Weighted clusters for the spin-1 Heisenberg model on the stacked kagome lattice, J = (1, 0.3)

Spins 1 sit on the infinite stacked kagome lattice (identical layers directly above each other). Its 3D cell has three sites (A1 to A3), and A2(0,1,0) is A2 shifted by (0,1,0) cells. Each cell's nine bonds form two symmetry classes:
class 1, J₁ = 1: A1–A2, A1–A2(0,1,0), A1–A3, A1–A3(−1,1,0), A2–A3, A2–A3(−1,0,0) (in a layer, making sheets)
class 2, J₂ = 0.3: A1–A1(0,0,1), A2–A2(0,0,1), A3–A3(0,0,1) (between layers, making chains)
H = Σ J Sᵢ·Sⱼ counts each bond once, with ħ = 1. Bound the ground-state energy per site, e.

Bounds are rounded outwards (lower ones down, upper ones up). Gaps and percentages come from the printed numbers.

Let c₁, c₂ be the means of ⟨S·S⟩ over each class. Then e = 2c₁ + 0.3 c₂. Adding angular momenta shows 4c₁ + 2c₂ ≥ −7 on a six-arm star (A1, A2, A3, A1(0,0,1), A1(0,0,−1), A2(0,1,0), A3(−1,1,0)) and 3c₁ ≥ −3 on a triangle (A1, A2, A3). Multiplying by 0.15 and 7/15 and summing gives e ≥ −2.4500.

Any state bounds e from above. These repeat a unit along the given cell vectors, perhaps with commuting or disjoint gates on top, so that interval arithmetic can evaluate them on the infinite lattice.
optimized unit | repeated by | e ≤
six unentangled spins | (1,0,0) (0,1,0) (0,0,2) | −1.3 + 10⁻⁶
six spins with 18 commuting gates exp(−iθSᶻSᶻ), one a bond, in local axes | (1,0,0) (0,1,0) (0,0,2) | −1.5202
two 9-site clusters | (1,0,2) (1,−1,−2) (0,1,−2) | −1.4636
two 9-site and one 6-site cluster joined by seven 3-site gates | (1,0,2) (1,0,−2) (1,−2,0) | −1.5460

For Anderson's cluster bound, spread one cell's total couplings, 6 for c₁ and 0.9 for c₂, over the matching terms in a cluster, to make an operator W. Averaged over its symmetry copies, ⟨W⟩ = 3e in the ground state, so e ≥ λ/3 for its lowest eigenvalue λ. The weights can be tuned, and other terms added with weights that cancel over equivalent places, since neither changes that average. These are six of 30 clusters tried with tuned weights, each the best trade-off of bound and simplicity in its size range, except V, picked as a weaker contrast:
I, a class-2 bond with two of its ten neighbours: A1, A1(0,0,1), A2, A3
II, a class-1 triangle with two of its twelve neighbours: A1, A2, A3, A2(0,0,1), A2(0,0,−1)
III, A1 with its six neighbours: A1, A1(0,0,1), A1(0,0,−1), A2, A3, A2(0,1,0), A3(−1,1,0)
IV, A1 with its six neighbours and one further site: A1, A2, A3, A2(0,1,0), A3(−1,1,0), A1(0,0,1), A1(0,0,−1), A2(−1,1,0)
V, a square with four of its 14 neighbours: A1, A2, A2(0,0,1), A1(0,0,1), A1(0,0,−1), A2(0,0,−1), A1(0,0,2), A2(0,0,2)
VI, A1 with its six neighbours and three further sites: A1, A2, A3, A2(0,1,0), A3(−1,1,0), A1(0,0,1), A1(0,0,−1), A2(−1,1,0), A2(0,1,1), A2(0,1,−1)

The table has certified lower bounds on e, with the number of free weights in brackets. The gap is from a row's best bound to the best trial state's energy, relative to that energy's magnitude, 1.5460.
cluster | sites | bonds by class | equal weights | tuned weights | added pair terms | added four-site terms | gap | seconds
I | 4 | 3+1 | −2.1783 | −2.1551 (1) | −2.1048 (2) | none free | 36% | <0.1
II | 5 | 3+2 | −2.1287 | −2.1122 (1) | −2.0731 (2) | none free | 34% | 0.2
III | 7 | 6+2 | −1.9090 | −1.8350 (1) | −1.7475 (2) | none free | 13% | 0.5
IV | 8 | 7+2 | −2.0927 | −1.8350 (6) | −1.7470 (26) | −1.7467 (74) | 13% | 3
V | 8 | 4+6 | −4.0416 | −4.0314 (2) | −4.0314 (6) | −4.0314 (16) | 161% | 0.7
VI | 10 | 9+4 | −2.4445 | −1.8278 (8) | −1.7301 (40) | not run | 12% | 45
On VI, tuned weights close 69% of the gap from −2.4445 and added pair terms 11%. The 7 sites of III beat the 8 of V by 2.2839.

Number the sites of III from 1 to 7. Each row's terms share its weight evenly.
for | terms | equal weight | mean in a ground state of that W | tuned weight
c₁ | 1–4, 1–5, 1–6, 1–7 | 4 | −0.701 | 4.755
c₁ | 4–5, 6–7 | 2 | −1.000 | 1.245
c₂ | 1–2, 1–3 | 0.9 | −1.028 | 0.9
Equal weights let c₁ be −1.000 on 4–5 but −0.701 on the equivalent 1–4. Tuning gives these two terms the weights 0.62 and 1.2, and both means become −0.771 in a mixture of the tuned W's lowest states. For total Sᶻ = 1, 2, 3, 4, 5, W's lowest levels are −5.5049, −5.5049, −5.5049, −5.5048, −5.4805, and no other sector goes below the least of them. With these rounded weights, interval Cholesky factorization proves W ≥ −5.5049, so e ≥ −1.8350.

That optimum still tells apart operators that the lattice makes equivalent. Added terms equalize the set below.
added terms | mean beforehand | weight
(S·S)² on 1–4, 1–5, 1–6, 1–7 | 1.549 | 0.499
(S·S)² on 4–5, 6–7 | 1.000 | −0.499
The three earlier weights are now 4.926, 1.074, 0.9. With this rounding, W ≥ −5.2427, so e ≥ −1.7476, a gain of 0.0874. The table's −1.7475 comes from a separate certificate, with the weights tuned to seven decimals.

The best lower bound is the table's entry for VI with added pair terms, whose certificate isn't printed. So −1.7301 ≤ e ≤ −1.5460, which is 0.2460 to 0.4301 below the unentangled state's −1.3. Diagonalizing 12 sites with periods (1,0,1) (1,−1,−1) (0,1,−2) gives an uncertified −1.5367, which the upper bound rules out for the infinite lattice.
uncertified mean | optimum of cluster VI | best trial state | difference × coefficient in e
c₁ | −0.7229 | −0.6556 | 0.1346
c₂ | −0.9474 | −0.7830 | 0.0493
The last column adds up to 0.1839, which differs from cluster VI's gap of 0.1841 owing to rounding.

Retuning cluster IV, without added terms, at other values of J₂ gives these bounds, beside its uncertified means:
J₂ | e ≥ | c₁ | c₂
−0.3 | −1.8539 | −0.79 | 0.91
−0.1 | −1.6786 | −0.80 | 0.83
0.1 | −1.6627 | −0.80 | −0.72
0.5 | −2.0454 | −0.74 | −1.12
0.7 | −2.2781 | −0.72 | −1.20
1.1 | −2.7823 | −0.67 | −1.31
Used as a trial state at another J₂, the original ground state has energy e + (c₂)(J₂ − 0.3), which can't be below that row's bound. Since e ≤ −1.5460, J₂ = 1.1 gives c₂ ≥ (−2.7823 + 1.5460)/0.8 ≥ −1.546 and J₂ = −0.1 gives c₂ ≤ (−1.6786 + 1.5460)/(−0.4) ≤ 0.332.